Ground-state conditions that use the Hamiltonian: 6 electrons in 6 orbitals of the molecule F[SH2]F

The molecule F₂H₂S (SMILES F[SH2]F, with its heavy atoms numbered from the left). Its heavy atoms lie in the yz plane. Bond lengths in Å: F1–S, S–F3 1.73. We keep 6 electrons in 6 localized RHF/cc-pVDZ orbitals, and freeze the other 30. Filled in the mean field: 1 = σ(S–F3), 2 = px(F3), 3 = p(F3). Empty: 4 = σ*(F1–S–F3), 5 = outer px(F3), 6 = outer p(F3). Outer orbitals lie beyond the valence shells.

H = Σ h_pq E_pq + ½ Σ (pq|rs)(E_pq E_rs − δ_qr E_ps), where E_pq = a_p†a_q + b_p†b_q, and a and b annihilate up and down electrons. Our bounds are for this finite model, defined by these rounded integrals, with h_pq = h_qp, (pq|rs) = (qp|rs) = (rs|pq) and all others zero. Repulsion integrals under 2 were replaced by their mean field. All energies are in millihartree.
h11 = −4554, h22 = −4420, h33 = −4429, h44 = −2071, h55 = −2411, h66 = −2407, h13 = 6, h14 = 842, h16 = 25, h25 = 1015, h34 = −38, h36 = 1018, h46 = 9
(11|11) = 854, (11|22) = 732, (11|33) = 734, (11|44) = 458, (11|55) = 625, (11|66) = 625, (22|22) = 873, (22|33) = 790, (22|44) = 386, (22|55) = 722, (22|66) = 663, (33|33) = 880, (33|44) = 386, (33|55) = 664, (33|66) = 725, (44|44) = 453, (44|55) = 361, (44|66) = 361, (55|55) = 638, (55|66) = 583, (66|66) = 640
(12|12) = 59, (13|13) = 59, (14|14) = 107, (15|15) = 24, (16|16) = 24, (23|23) = 43, (24|24) = 13, (25|25) = 178, (26|26) = 19, (34|34) = 13, (35|35) = 19, (36|36) = 179, (45|45) = 18, (46|46) = 18, (56|56) = 28
(11|14) = −164, (11|16) = −5, (11|25) = −186, (11|34) = 6, (11|36) = −187, (22|13) = −2, (22|14) = −179, (22|16) = −5, (22|25) = −241, (22|34) = 8, (22|36) = −215, (22|46) = −2, (33|13) = −2, (33|14) = −181, (33|16) = −5, (33|25) = −216, (33|34) = 10, (33|36) = −244, (33|46) = −3, (44|13) = −3, (44|25) = −59, (44|36) = −60, (55|14) = −134, (55|16) = −4, (55|25) = −180, (55|34) = 6, (55|36) = −167, (66|14) = −135, (66|16) = −4, (66|25) = −166, (66|34) = 6, (66|36) = −181
(12|15) = −17, (12|24) = −21, (12|45) = 25, (13|16) = −17, (13|34) = −21, (13|46) = 25, (14|16) = 3, (14|25) = 90, (14|34) = −4, (14|36) = 91, (15|24) = 14, (15|45) = −7, (16|25) = 3, (16|34) = 14, (16|36) = 4, (16|46) = −7, (23|26) = −13, (23|35) = −14, (23|56) = 30, (24|45) = −6, (25|34) = −4, (25|36) = 141, (26|35) = 19, (26|56) = −7, (34|36) = −4, (34|46) = −7, (35|56) = −7

We want to raise a lower bound on the energy E of the lowest singlet by using that it is an eigenstate, and not just any state. The variational 2-RDM (two-electron reduced density matrix) lower bound, or bootstrap, is a semidefinite program. Its unknowns are the one- and two-body moments (expectation values), and it minimizes ⟨H⟩ under conditions that the true state meets. The moments that it finds, the minimizer, need not be those of any state. They can be taken real, and averaged over spin rotations and the changes of orbitals' signs that leave H unchanged. They obey the sum rules ⟨N⟩ = 6, ⟨E_pq N⟩ = 6⟨E_pq⟩ and ⟨S²⟩ = 0, with ⟨b_p†a_q S₊⟩ = 0 since S₊ = Σ a_p†b_p annihilates a singlet. The usual conditions are ⟨O†O⟩ ≥ 0 for every O that removes two electrons (the P condition), adds two (Q) or moves one (G), and each splits into a singlet and a triplet block by the spin of O. We first tried the removal, attachment and spin-flip conditions below on top of P, Q and G, with thresholds just under the exact ones, but together they closed under 1% of the gap. So, to give them more to do, we start with Q alone. At each step we try further conditions, going on to larger ones, up to a limit, if none gains much. We shortlist them by their results, and from that list keep the cheapest that gains at least nine tenths as much as the best.

For orbital 1, say, α1 = a1†a1, β1 = b1†b1, n1 = E11, m1 = 2 − n1, S1 is its spin, and z1, s1 and d1 project on zero, single and double occupation. A configuration lists the number of electrons in each orbital. The upper bound comes from a trial state, here the lowest singlet eigenvector, at −15558.134. Its main configurations, with their weights rounded down, are 222000 98.0%, 211011 0.46%, 121101 0.29%, 112110 0.28%, 220002 0.26%, 202020 0.26%. Numbers are computed in floating point unless they are called proved. Proved bounds are rounded outwards. Unproved energies and gains can be off by 1 in their last digit, as we round them so that they add up. Working uses the printed numbers, an expectation value given without working uses the unrounded moments, and a 0 may be a small number rounded.

If O takes the state into sectors whose energies are all at least E + Δ, then ⟨O†[H, O]⟩ ≥ Δ⟨O†O⟩. With O a combination of single annihilators (removal) or creators (attachment), this is a matrix condition on the two-body moments, as in the extended Koopmans theorem. For spin flips, O is a combination of the a_p†b_q, and we add the same inequality for O†, which cancels the three-body terms.

We need proved thresholds Δ. The trial state proves E ≤ −15558.134, and P, Q and G prove these bounds on the neighbouring sectors, all rounded outwards.
Removing an electron gives a doublet, at least −15022.416. So removal energies are at least −15022.416 − (−15558.134) ≥ 535.
Adding an electron gives a doublet, at least −15297.867. So attachment energies are at least −15297.867 − (−15558.134) ≥ 260.
Flipping a spin gives a triplet, at least −15123.541. So spin-flip energies are at least −15123.541 − (−15558.134) ≥ 434.

Step 1. Q alone gives −17620.180, which leaves a gap of 2062.046. We show a few of the moments, rounded, in units of 10⁻³. We mostly pick ones that differ a lot from the trial state's, or that a test below depends on.
moment | meaning | trial state | minimizer
d4 | σ*(F1–S–F3) doubly occupied | 3 | 1000
d5 | outer px(F3) doubly occupied | 3 | −1893
d6 | outer p(F3) doubly occupied | 3 | −1893
n4 | electrons in σ*(F1–S–F3) | 12 | 2000
n5n6 | electrons in outer px(F3) times electrons in outer p(F3) | 5 | 6853
S5·S6 | spin correlation of outer px(F3) and outer p(F3) | −1 | −2164
E52E63 | electrons from px(F3) to outer px(F3) and from p(F3) to outer p(F3) | −135 | −2670
Against the trial state, the minimizer changes the terms of H that move no electrons by −1379.01. Among the others, it saves most on moving two electrons from px(F3) and p(F3) to outer px(F3) and outer p(F3) (−696.34).
With K = n4 + n5 + n6 electrons excited, ⟨K(K − 1)⟩/⟨K⟩ would be 1 for double excitations alone. It is 1.03 in the trial state and 4.63 in the minimizer, whose excitations come in larger bunches.

The largest Δ at which each condition holds in the trial state is 552 for removal, 265 for attachment and 493 for spin flips, and in the minimizer −68, 859 and −42. That leaves out the eigenvectors of the right-hand side's matrix with eigenvalues under 0.0001.

At each step we search separately for broken removal, attachment and spin-flip inequalities, and reserve up to two numbered tests for them in this step, and up to one in each later step, even if other kinds of test promise more. To find the other numbered tests, we scan thousands of simple inequalities at the minimizer, and pick a few that it breaks, favouring short ones with a large estimated gain. For contrast, we sometimes add one that it meets.

(1) This tests the energy of flipping a spin in outer p(F3), with O = a6†b6. We write out the commutator's largest terms, with the moments as plain numbers, and add the others last.
⟨[O†, [H, O]]⟩ = ⟨−141 E52E63 + (224/3) S5·S6 + 167 E63n5 − 215 E63m2 + 181 E63n6 + 60 E63n4 − 19 E62E53 + …⟩ = −141(−2.6702) + (224/3)(−2.1639) + 167(0.5024) − 215(0.1422) + 181(−0.1201) + 60(−0.2402) − 19(0.534) + (−0.14) ≈ 221.82
⟨O†O + OO†⟩ = ⟨n6 − 2 d6⟩ = 2.8934
With Δ = 434, ⟨[O†, [H, O]]⟩ − Δ⟨O†O + OO†⟩ = 221.82 − 434(2.8934) ≈ −1033.92, which is impossible. The trial state gives 18.27.

(2) This tests the energy of removing an electron from σ*(F1–S–F3), with O = b4.
⟨O†[H, O]⟩ = ⟨−453 d4 − 176 n4n6 − 176 n4n5 − 128 n4 + 189.75 m2n4 + 189.75 m3n4 + 59 E52n4 + …⟩ = −453(1) − 176(−1.7869) − 176(−1.7858) − 128(2) + 189.75(0.2141) + 189.75(0.213) + 59(−0.2523) + (−12.78) ≈ −26.83
⟨O†O⟩ = ⟨½ n4⟩ = 1
With Δ = 535, ⟨O†[H, O]⟩ − Δ⟨O†O⟩ = −26.83 − 535(1) = −561.83, which is impossible. The trial state gives 10.42.

(3) X = n6 − 2 n5 takes integer values, so X² ≥ X.
⟨X⟩ = ⟨n6 − 2 n5⟩ = −893 − 2(−893) = 893
⟨X²⟩ = ⟨4 n5 + n6 + 8 d5 + 2 d6 − 4 n5n6⟩ = 4(−893) + (−893) + 8(−1893) + 2(−1893) − 4(6853) = −50807
⟨½X(X − 1)⟩ = ½(−50807) − ½(893) = −25850, which is impossible. The trial state gives 44.

Erdahl's T2 condition is ⟨O†O + OO†⟩ ≥ 0 for any sum O of products of a creator followed by two annihilators. The three-body terms cancel. T2′ extends T2 by letting each of its two squares add its own single annihilators, on any of the same orbitals, to O. Three sets in braces give the orbitals for each of O's three factors. We can ask that a few orbitals have a positive reduced density matrix, with only the electron numbers and spins that the other orbitals can complete. Its higher moments are new unknowns, shared with any other condition on those orbitals.
A condition's cost is its number of Lagrange multipliers: one for an equation or inequality, and r(r + 1)/2 for each spin block with r rows, which makes 2034 for P, Q and G. Its least eigenvalue is that of its matrix at the current minimizer, in the moments' units, with a row for each distinct product of operators. Its gain is the rise in the bound when we add it and solve again. A density matrix has a row for each allowed state. Higher moments are chosen to make the least eigenvalue as large as possible, even where kept conditions share them.
To search for good orbitals for a type of condition, we estimate the gains of many choices, solve with up to three of the most promising, and list the best. Other candidates may just take the orbitals of a numbered test. In all we solve with 14 conditions, and list 12.
condition | cost | least eigenvalue | gain
(3) alone | 1 | – | 1.097
(1) alone | 1 | – | 0.430
(2) alone | 1 | – | 1024.992
density matrix of {5,6} | 15 | −1442 | 1394.375
removal energies ≥ 535 | 21 | – | 1059.546
attachment energies ≥ 260 | 21 | – | 0.000
T2′ on {3}†{3,6}{5,6} | 97 | −947 | 1159.854
triplet P | 120 | −500 | 1391.857
singlet P | 231 | −1899 | 1675.667
triplet G | 666 | −2899 | 1781.951
spin-flip energies ≥ 434 | 666 | – | 0.550
singlet G | 666 | −5797 | 2053.243
We keep singlet G, and the gap falls to 8.803.

Step 2. The unit is now 10⁻⁴.
moment | meaning | trial state | minimizer
d4 | σ*(F1–S–F3) doubly occupied | 28 | 20
n4 | electrons in σ*(F1–S–F3) | 122 | 234
S4·S5 | spin correlation of σ*(F1–S–F3) and outer px(F3) | −7 | −88
S4·S6 | spin correlation of σ*(F1–S–F3) and outer p(F3) | −7 | −87
E63² | a pair from p(F3) to outer p(F3) | −1031 | −1472
⟨K(K − 1)⟩/⟨K⟩ is 1.50, against 1.03 in the trial state.

(4) This tests the energy of flipping a spin in σ(S–F3) and σ*(F1–S–F3), with O = 2 a1†b1 + 3 a4†b4.
⟨[O†, [H, O]]⟩ = ⟨−203 E41E63 − 202 E41E52 − 425 E13E64 − 425 E12E54 − 291 E63E14 − 290 E52E14 + 432 S4·S5 + …⟩ = −203(−0.0894) − 202(−0.0868) − 425(−0.0158) − 425(−0.0156) − 291(0.0193) − 290(0.019) + 432(−0.0088) + 1.38 ≈ 35.48
⟨O†O + OO†⟩ = ⟨4 m1 + 9 n4 − 8 z1 − 18 d4 + 16 S1·S4⟩ = 0.1083
With Δ = 434, ⟨[O†, [H, O]]⟩ − Δ⟨O†O + OO†⟩ = 35.48 − 434(0.1083) ≈ −11.52, which is impossible. The trial state gives 21.23. Mixing in 11.52/32.75 ≈ 35% of the trial state would repair it, so alone it can close at most that much of the gap.

(5) An odd number of electrons in σ*(F1–S–F3) leaves a net spin. With Y = n4 − 1 and T = 2 S3 + S4 + 2 S6, Y + 2Tz is odd, so its square is at least 1, and averaging over rotations gives 3Y² + 4T² ≥ 3.
⟨Y²⟩ = ⟨1 − n4 + 2 d4⟩ = 10000 − 234 + 2(20) = 9806
⟨T²⟩ = ⟨3 s3 + ¾ s4 + 3 s6 + 4 S3·S4 + 8 S3·S6 + 4 S4·S6⟩ = 3(59) + ¾(195) + 3(131) + 4(38) + 8(−67) + 4(−87) = −15.75
⟨3Y² + 4T² − 3⟩ = 3(9806) + 4(−15.75) − 30000 = −645, which is impossible. The trial state gives 88.

The stability condition is ⟨[O†, [H, O]]⟩ ≥ 0 for every combination O of the E_pq, which keeps N and S and so can't lower the energy.
We solve with 13 conditions, and list 11.
condition | cost | least eigenvalue | gain
(5) alone | 1 | – | 0.847
(4) alone | 1 | – | 0.118
removal energies ≥ 535 | 21 | – | 0.000
attachment energies ≥ 260 | 21 | – | 0.000
T2′ on {2}†{2}{5} | 22 | −15 | 0.273
density matrix of {3,4,6} | 105 | −9.4 | 2.555
triplet P | 120 | −8.6 | 0.655
singlet P | 231 | −144 | 3.735
triplet G | 666 | −68 | 5.765
stability condition | 666 | – | 0.000
spin-flip energies ≥ 434 | 666 | – | 0.249
The last addition has cut the gain of removal energies ≥ 535 from 1059.546 to 0.000. We keep triplet G, and the gap falls to 3.038.

Step 3.
moment | meaning | trial state | minimizer
z1 | σ(S–F3) empty | 27 | 45
S1·S4 | spin correlation of σ(S–F3) and σ*(F1–S–F3) | −46 | −47
S4·S5 | spin correlation of σ*(F1–S–F3) and outer px(F3) | −7 | −22
S4·S6 | spin correlation of σ*(F1–S–F3) and outer p(F3) | −7 | −22
E52² | a pair from px(F3) to outer px(F3) | −1027 | −1129
⟨K(K − 1)⟩/⟨K⟩ is 1.27, against 1.03 in the trial state.

(6) The spin of σ*(F1–S–F3) can couple to σ(S–F3) only while that holds one electron, and S1·S4 is −¾ in a singlet and ¼ in a triplet. So S1·S4 ≥ −¾ s1.
⟨¾ s1 + S1·S4⟩ = ¾(48) + (−47) = −11, which is impossible. The trial state gives 3.5.

We solve with 9 conditions, and list 7.
condition | cost | least eigenvalue | gain
attachment energies ≥ 260 | 21 | – | 0.000
removal energies ≥ 535 | 21 | – | 0.000
(6) for every choice of orbitals | 30 | – | 0.357
T2′ on {2,5}†{4}{1,4} | 108 | −16 | 0.421
triplet P | 120 | −2.1 | 0.075
singlet P | 231 | −82 | 1.397
spin-flip energies ≥ 434 | 666 | – | 0.002
We keep singlet P, and the gap falls to 1.641.

Step 4.
moment | meaning | trial state | minimizer
n4 | electrons in σ*(F1–S–F3) | 122 | 150
n5n6 | electrons in outer px(F3) times electrons in outer p(F3) | 50 | 72
S5·S6 | spin correlation of outer px(F3) and outer p(F3) | −9 | −2
E52² | a pair from px(F3) to outer px(F3) | −1027 | −1103
E32E65 | electrons from px(F3) to p(F3) and from outer px(F3) to outer p(F3) | −11 | −26
Against the trial state, the minimizer changes the terms of H that move no electrons by +2.62. Among the others, it saves most on moving a pair from px(F3) to outer px(F3) (−1.35), then a pair from p(F3) to outer p(F3) (−1.30), then a pair from σ(S–F3) to σ*(F1–S–F3) (−1.08).

(7) This tests the amplitude for moving two electrons from px(F3) and outer px(F3) to p(F3) and outer p(F3) with the P operators u = a2a5 and v = a3a6.
⟨u†u⟩ = ⟨α2α5⟩ = ⟨½ n5 − ¼ m2n5 + ⅓ S2·S5⟩ = ½(135) − ¼(205) + ⅓(−51) = −0.75, which is already impossible
⟨v†v⟩ = ⟨α3α6⟩ = ⟨½ n6 − ¼ m3n6 + ⅓ S3·S6⟩ = ½(136) − ¼(206) + ⅓(−52) ≈ −0.8, which is already impossible
⟨u†v⟩ = ⟨a3†a6†a5a2⟩ = ⟨⅙ E32E65 − ⅙ E62E35⟩ = ⅙(−26) − ⅙(−11) = −2.5
For O = u + v, ⟨O†O⟩ = −0.75 + (−0.8) + 2(−2.5) = −6.55, which is impossible. The trial state gives 1.9. So alone it can close at most 6.55/8.45 ≈ 78% of the gap.

(8) An odd number of electrons in p(F3), outer px(F3) and outer p(F3) leaves a net spin. With Y = m3 + n5 − n6 − 1 and T = S3 − S5 + S6, Y + 2Tz is odd, so 3Y² + 4T² ≥ 3.
⟨Y²⟩ = ⟨1 − m3 − n5 + 3 n6 + 2 z3 + 2 d5 + 2 d6 + 2 m3n5 − 2 m3n6 − 2 n5n6⟩ = 10000 − 146 − 135 + 3(136) + 2(34) + 2(34) + 2(34) + 2(59) − 2(206) − 2(72) = 9893
⟨T²⟩ = ⟨¾ s3 + ¾ s5 + ¾ s6 − 2 S3·S5 + 2 S3·S6 − 2 S5·S6⟩ = ¾(77) + ¾(66) + ¾(67) − 2(8) + 2(−52) − 2(−2) = 41.5
⟨3Y² + 4T² − 3⟩ = 3(9893) + 4(41.5) − 30000 = −155, which is impossible. The trial state gives 71.

We solve with 9 conditions, and list 8.
condition | cost | least eigenvalue | gain
(7) alone | 1 | – | 0.451
removal energies ≥ 535 | 21 | – | 0.000
attachment energies ≥ 260 | 21 | – | 0.000
T2′ on {6}†{2}{5} | 37 | −8.1 | 0.260
(8) for every choice of orbitals | 60 | – | 0.232
density matrix of {3,5,6} | 105 | −0.68 | 0.437
triplet P | 120 | −3.5 | 0.520
spin-flip energies ≥ 434 | 666 | – | 0.000
The last addition has raised the gain of triplet P from 0.075 to 0.520. We keep triplet P, and the gap falls to 1.121.

Step 5. The unit is now 10⁻⁵.
moment | meaning | trial state | minimizer
n4 | electrons in σ*(F1–S–F3) | 1225 | 1375
z1 | σ(S–F3) empty | 274 | 360
m2n5 | holes in px(F3) times electrons in outer px(F3) | 1850 | 1949
m3n5 | holes in p(F3) times electrons in outer px(F3) | 520 | 615
E52E63 | electrons from px(F3) to outer px(F3) and from p(F3) to outer p(F3) | −13492 | −13940

(9) The spin of σ(S–F3) can't pair fully with p(F3) and σ*(F1–S–F3) at once. They have spin j ≤ 1, and its product with a spin ½ is at least −(j + 1)/2. So S1·(S3 + S4) ≥ −s1.
⟨s1 + S1·S3 + S1·S4⟩ = 577 + (−50) + (−448) = 79, so it holds. The trial state gives 132.

(10) An odd number of electrons in px(F3), p(F3) and outer px(F3) leaves a net spin. With Y = m2 + m3 − n5 − 1 and T = S2 + S3 + S5, Y + 2Tz is odd, so 3Y² + 4T² ≥ 3.
⟨Y²⟩ = ⟨1 − m2 − m3 + 3 n5 + 2 z2 + 2 z3 + 2 d5 + 2 m2m3 − 2 m2n5 − 2 m3n5⟩ = 100000 − 1388 − 1405 + 3(1351) + 2(291) + 2(291) + 2(303) + 2(554) − 2(1949) − 2(615) = 99010
⟨T²⟩ = ⟨¾ s2 + ¾ s3 + ¾ s5 + 2 S2·S3 + 2 S2·S5 + 2 S3·S5⟩ = ¾(806) + ¾(823) + ¾(745) + 2(−126) + 2(−540) + 2(71) = 590.5
⟨3Y² + 4T² − 3⟩ = 3(99010) + 4(590.5) − 300000 = −608, which is impossible. The trial state gives 220. So alone it can close at most 608/828 ≈ 73% of the gap.

T1 is like T2, but for products of three annihilators. Braces limit O to some orbitals. Doublet or quartet limits O to that spin.
We solve with 36 conditions, and list 12. From a long list like this one we also drop some at random, but never the best of all.
condition | cost | least eigenvalue | gain
(10) alone | 1 | – | 0.047
attachment energies ≥ 260 | 21 | – | 0.000
removal energies ≥ 535 | 21 | – | 0.000
(9) for every choice of orbitals | 60 | – | 0.000
density matrix of {2,3,5} | 105 | −1.6 | 0.048
T2 on {5,6}†{2,3}{5,6} | 172 | −47 | 0.114
quartet T2 on {1,2,3}†{1,4,6}{2,3,4,5,6} | 666 | −44 | 0.264
spin-flip energies ≥ 434 | 666 | – | 0.000
T1 on {1,3,4,5,6} | 875 | −26 | 0.236
density matrices of {1,2,4,5} and {1,3,4,6} | 1720 | −1.4 | 0.497
all of T1 | 2695 | −58 | 0.459
T2 on {1,2,3,5,6}†{1,4}{2,3,4,6} | 3480 | −41 | 0.236
We keep the density matrices of {1,2,4,5} and {1,3,4,6}, and the gap falls to 0.624.

How much does the threshold matter? The least removal energy, from the sectors' lowest eigenvalues, is 542.6. We impose the removal condition with several thresholds, valid or not.
Δ | bound at the start | with our other additions
485 | −16589.594 | −15558.758
535 | −16560.634 | −15558.758
556 | −16542.908 | −15558.752
571 | −16527.910 | −15558.608
651 | −16403.372 | −15543.662
From Δ = 651 on, a result lies above the trial state's −15558.134. So a threshold that is only guessed can give a false bound.

Our five additions cost 3403. Leaving out each addition in turn would lose 105.510, 1.119, 0.395, 0.162 and 0.497. For comparison, P, Q and G leave 1.121 alone, or 0.088 with all of T2′.

For the conditions that we kept, the Lagrange multipliers write H as a constant plus terms with nonnegative expectation values (a sum-of-squares certificate, too long to print). Rounding them and the trial state, checking in exact arithmetic and rounding the result outwards proves −15558.759 ≤ E ≤ −15558.134.
Evaluating the certificate in the trial state shows where the remaining gap is, rounded so as to add up: 0.014 in Q, 0.406 in singlet G, 0.039 in triplet G, 0.012 in singlet P, 0.033 in triplet P and 0.120 in the density matrices of {1,2,4,5} and {1,3,4,6}.